A two-electron ZnO quantum dot in a magnetic field

Two electrons move in a continuous plane with ħω₀ = 0.5 meV of parabolic confinement and a perpendicular field of 1 T. ZnO is modelled by one band with m* = 0.3, dielectric constant 8.5 and |g*| = 2, taking 1 hartree = 27211.4 meV and μ_B = 0.057884 meV/T as exact. Is the ground state a singlet or a triplet?

Bounds on ε, on energies and on the fields at which levels change order are rounded outwards (lower ones down, upper ones up). Percentages come from the printed bounds.

In meV, ½ħω_c = 0.057884 × 1/0.3 = 0.192947, ħω = √(0.5² + 0.192947²) = 0.535937, and the effective hartree is 27211.4 × 0.3/8.5² = 112.989. So the relative motion is p² + r²/4 + λ/r with λ = √(112.989/0.535937) = 14.5198. If λ/r raises its lowest level of angular momentum m by ε, the energy is 0.535937(2 + m + ε) − 0.192947m, less 2 × 0.057884 × 1 = 0.11577 for the triplets of odd m. Only m ≥ 0 can win.

In the free state, Bazley gives ε ≥ min(λ/⟨r⟩, 2), and first order ε ≤ λ⟨r⟩/(2m + 1). The tangent 1/r ≥ 3/2a − r²/2a³ leaves an oscillator.
m | ⟨r⟩ | Bazley | a | tangent | first order
0 | √(π/2) | 2.000 | 3.1 | 7.0257 + 1(√0.0252 − 1), so 6.184 | 18.198
1 | (3/2)√(π/2) | 2.000 | 3.2 | 6.8062 + 2(√0.1138 − 1), so 5.480 | 9.099
2 | (15/8)√(π/2) | 2.000 | 3.4 | 6.40579 + 3(√0.26115 − 1), so 4.938 | 6.825
3 | (35/16)√(π/2) | 2.000 | 3.6 | 6.0499 + 4(√0.3776 − 1), so 4.507 | 5.687

Now let f be that state times n powers of r. Rayleigh–Ritz gives upper bounds, and the inner projection λ/r ≥ λ|g⟩⟨g|r|g⟩⁻¹⟨g|, on the functions g = (free Hamiltonian − energy)f, gives lower ones.
m | at λ = 0 | simple bounds | n = 8
0 | 1.072 | [4.386, 10.825] | [4.79413, 4.79414]
1 | 1.299 | [4.236, 6.176] | [4.54519, 4.54520]
2 | 1.758 | [4.404, 5.416] | [4.63601, 4.63602]
3 | 1.985 | [4.400, 5.033] | [4.57954, 4.57955]
The tangent at a = 3.8 puts m = 4 above 4.558 even with the Zeeman term, and rises by about 0.17 for each further m. So the ground state is the m = 1 triplet, with the m = 2 singlet 0.09081 to 0.09083 meV higher. Of the listed m, the simple bounds would leave m = 0, 1, 2 and 3 open.

The first five m have these energies at other fields, where a higher m may lie lower.
B (T) | ħω | λ | m = 0 | m = 1 | m = 2 | m = 3 | m = 4
0 | √(0.25 + 0²) = 0.5000 | 15.03 | [4.555, 4.556] | [4.610, 4.611] | [4.763, 4.764] | [4.994, 4.995] | [5.283, 5.284]
0.25 | √(0.25 + 0.04824²) = 0.5023 | 15.00 | [4.571, 4.572] | [4.548, 4.549] | [4.683, 4.684] | [4.839, 4.840] | [5.110, 5.111]
0.5 | √(0.25 + 0.09647²) = 0.5092 | 14.90 | [4.617, 4.618] | [4.518, 4.519] | [4.637, 4.638] | [4.719, 4.720] | [4.975, 4.976]
1.5 | √(0.25 + 0.28942²) = 0.57772 | 13.98 | [5.066, 5.067] | [4.669, 4.670] | [4.739, 4.740] | [4.553, 4.554] | [4.780, 4.781]
2 | √(0.25 + 0.3859²) = 0.6316 | 13.38 | [5.411, 5.412] | [4.868, 4.869] | [4.922, 4.923] | [4.614, 4.615] | [4.841, 4.842]
3 | √(0.25 + 0.5788²) = 0.7649 | 12.15 | [6.235, 6.236] | [5.405, 5.406] | [5.441, 5.442] | [4.907, 4.908] | [5.154, 5.155]

These selected pairs of levels provably change order:
m | n | between (T) | width/upper end | time
0 and 1 | 2 | not resolved | – | –
0 and 1 | 3 | not resolved | – | –
0 and 1 | 4 | not resolved | – | –
0 and 1 | 6 | 0.17666 and 0.17699 | 0.19% | 0.27 s
0 and 1 | 8 | 0.17688 and 0.17689 | 0.0057% | 0.18 s
1 and 3 | 8 | 1.10966 and 1.10967 | 0.00090% | 0.21 s